A lower bound worked in full for SiCl₂⁻ with Si–Cl1 at 3.2 Å, (3e, 3o)

The model geometry is C2v, with these bond lengths in Å: each Si–Cl 2.23. Angle: Cl1–Si–Cl2 99°. From there Si–Cl1 is set to 3.2 Å, the pieces moving rigidly. H is the Coulomb Hamiltonian of 3 electrons in the 3 natural orbitals of a ²A″ CASSCF/cc-pVDZ solution, with 23 inner orbitals (18 a′, 5 a″) kept full.

Orbitals (Cs labels; main atomic weights; outer means beyond the valence shells):
1 (a′): on Cl1; Cl1 3p 75%, Cl1 3s 16%
2 (a″): Si 3pπ
3 (a′): partly outer

With E_pq = Σ_σ a†_pσ a_qσ, and leaving out the constant energy of the nuclei and inner orbitals, H = Σ h_pq E_pq + ½ Σ (pq|rs)(E_pq E_rs − δ_qr E_ps). The integrals below, rounded to whole millihartrees (mEh), define this finite model, whose lower bounds say nothing about the continuum. Those not related to them by permutation symmetry are zero.
h₁₁ = −1002, h₂₂ = −506, h₃₃ = −325, h₁₃ = −126
(11|11) = 527, (22|22) = 353, (33|33) = 417, (11|22) = 189, (11|33) = 448, (22|33) = 226
(12|12) = 2, (13|13) = 108, (23|23) = 7
(11|13) = 145, (12|23) = −3, (13|22) = −24, (13|33) = 107

Enclose its lowest doublet energy E by a trial state and a certificate short enough to check.

Energy bounds are rounded outwards (lower ones down, upper ones up), and floors on eigenvalues are rounded down. Gaps come from the printed energies.

The determinant Φ with occupations |210⟩ has E₀ = 2h₁₁ + h₂₂ + (11|11) + 2(11|22) − (12|12) = −1607. These orthogonal functions have its spin:
E₃₁²Φ/2, with coupling to Φ (13|13) = 108, lies −2h₁₁ + 2h₃₃ − (11|11) + (33|33) − 2(11|22) + 2(22|33) + (12|12) − (23|23) = 1313 above it
On Φ and these, H − E₀ has the lower triangle [0; 108, 1313]. The coefficients 1, −0.08 give E ≤ −1607 − 8.8768/1.0064 ≤ −1615.82. Full CI, which is numerically exact, gives E ≤ −1615.853, so the correlation energy E₀ − E is 8.853 mEh.

On 3 electrons, H is a sum over pairs of K = (h + h′)/2 + v, where h and h′ act on the pair's two electrons and v is their repulsion. A doublet has on average 1.5 singlet and 1.5 triplet pairs. Each costs at least K's lowest eigenvalue for its spin (the D condition). The normalized pair 11 has 2×(−1002)/2 + 527 = −475.0, and 12 has (−1002 − 506)/2 + 189 ± 2. Here are K's blocks, as rounded lower triangles, each with a floor on its eigenvalues that was proved by exact elimination.
Singlet 11, 13, 22, 33: [−475.0; 116.0, −107.5; 2.0, −4.2, −153.0; 108.0, 62.2, 7.0, 92.0] ≥ −521.2
Singlet 12, 23: [−563.0; −90.0, −182.5] ≥ −583.3
Triplet 12, 23: [−567.0; 84.0, −196.5] ≥ −585.2
Triplet 13: −323.5
So E ≥ −1.5×583.3 − 1.5×585.2 ≥ −1752.8, a gap of 1547% of the correlation energy.

Holes give the Q condition. The full shell has the Fock elements F₁₁ = −1002 + 527 + 2×189 − 2 + 2×448 − 108 = 689, F₂₂ = −506 + 353 + 2×189 − 2 + 2×226 − 7 = 668, F₃₃ = −325 + 417 + 2×448 − 108 + 2×226 − 7 = 1325 and F₁₃ = 81, and the energy tr(h + F) = 849. Its 3 holes have −F for h and the same repulsion, and form 1.5 singlet and 1.5 triplet pairs.
Singlet 11, 13, 22, 33: [−162.0; 147.8, −451.0; 2.0, −4.2, −315.0; 108.0, 94.0, 7.0, −908.0] ≥ −935.0
Singlet 12, 23: [−487.5; −67.5, −763.5] ≥ −779.2
Triplet 12, 23: [−491.5; 61.5, −777.5] ≥ −790.2
Triplet 13: −667.0
So E ≥ 849 − 1.5×935.0 − 1.5×790.2 = −1738.8, a gap of 1389%.

Subtracting squares first does better. Let γ_pq = ⟨E_pq⟩ and Γ_pq,rs = Σ_στ ⟨a†_pσ a†_qτ a_sτ a_rσ⟩ = Γ_qp,sr = Γ_rs,pq in a real state, so that ⟨H⟩ = Σ h_pq γ_pq + ½ Σ (pr|qs) Γ_pq,rs. ‖B‖² is ⟨B†B⟩ summed over any spin components, and σ_pq = a†_p σ a_q with Pauli's matrices.
s₁ = ‖E₂₂ − 0.92E₁₃ − 0.08E₃₁ − 1‖² = 1 + 0.0064γ₁₁ − γ₂₂ + 0.8464γ₃₃ + 2γ₁₃ + 0.8528Γ₁₃,₃₁ + Γ₂₂,₂₂ + 0.1472Γ₁₁,₃₃ − 2Γ₁₂,₃₂
s₂ = ‖σ₃₃‖² = 3γ₃₃ − 3Γ₃₃,₃₃
s₃ = ‖σ₁₃ − 0.08σ₃₁ + 0.01σ₂₂‖² = 0.0192γ₁₁ + 0.0003γ₂₂ + 3γ₃₃ − 2.0128Γ₁₃,₁₃ − 1.0064Γ₁₃,₃₁ − 0.0003Γ₂₂,₂₂ + 0.48Γ₁₁,₃₃ − 0.0368Γ₁₂,₂₃ − 0.0184Γ₁₂,₃₂

In ⟨H⟩ − 171s₁ − 36.1s₂ − 164s₃, these coefficients change:
constant: −171
γ₁₁: −1002 − 0.0064×171 − 0.0192×164 ≈ −1006.24
γ₂₂: −506 + 171 − 0.0003×164 ≈ −335.05
γ₃₃: −325 − 0.8464×171 − 3×36.1 − 3×164 ≈ −1070.03
γ₁₃: −252 − 2×171 = −594
Γ₁₃,₁₃: 448 + 2.0128×164 ≈ 778.1
Γ₁₃,₃₁: 108 − 0.8528×171 + 1.0064×164 ≈ 127.22
Γ₂₂,₂₂: 176.5 − 171 + 0.0003×164 ≈ 5.55
Γ₃₃,₃₃: 208.5 + 3×36.1 = 316.8
Γ₁₁,₃₃: 108 − 0.1472×171 − 0.48×164 ≈ 4.11
Γ₁₂,₂₃: −6 + 0.0368×164 ≈ 0.04
Γ₁₂,₃₂: −48 + 2×171 + 0.0184×164 ≈ 297.02
Sharing each, unrounded, among its equal moments gives new integrals, and a new K.
Singlet 11, 13, 22, 33: [−479.24; −4.95, −132.82; 2.00, −4.24, −323.95; 4.11, −58.69, 7.00, −436.43] ≥ −479.65
Singlet 12, 23: [−479.65; 0.03, −469.54] ≥ −479.66
Triplet 12, 23: [−483.65; 0.01, −483.54] ≥ −483.66
Triplet 13: at least −387.27
So E ≥ −171 − 1.5×479.66 − 1.5×483.66 = −1615.98, a gap of 1.4%, and with the short trial state −1615.98 ≤ E ≤ −1615.82.

What each square buys, with the weights optimized afresh each time:
square | E ≥ with those up to it | E ≥ with all but it
s₁ | −1629.6 | −1752.6
s₂ | −1623.0 | −1624.2
s₃ | −1616.0 | −1623.0

A semidefinite program over all squares of aa, a†a† and a†a (DQG) certifies −1615.882 (a gap of 0.33%, in 0.02 s). Adding T1 and T2′, the sums of two squares of cubic operators whose three-electron terms cancel, gives −1615.854 (exact but for rounding).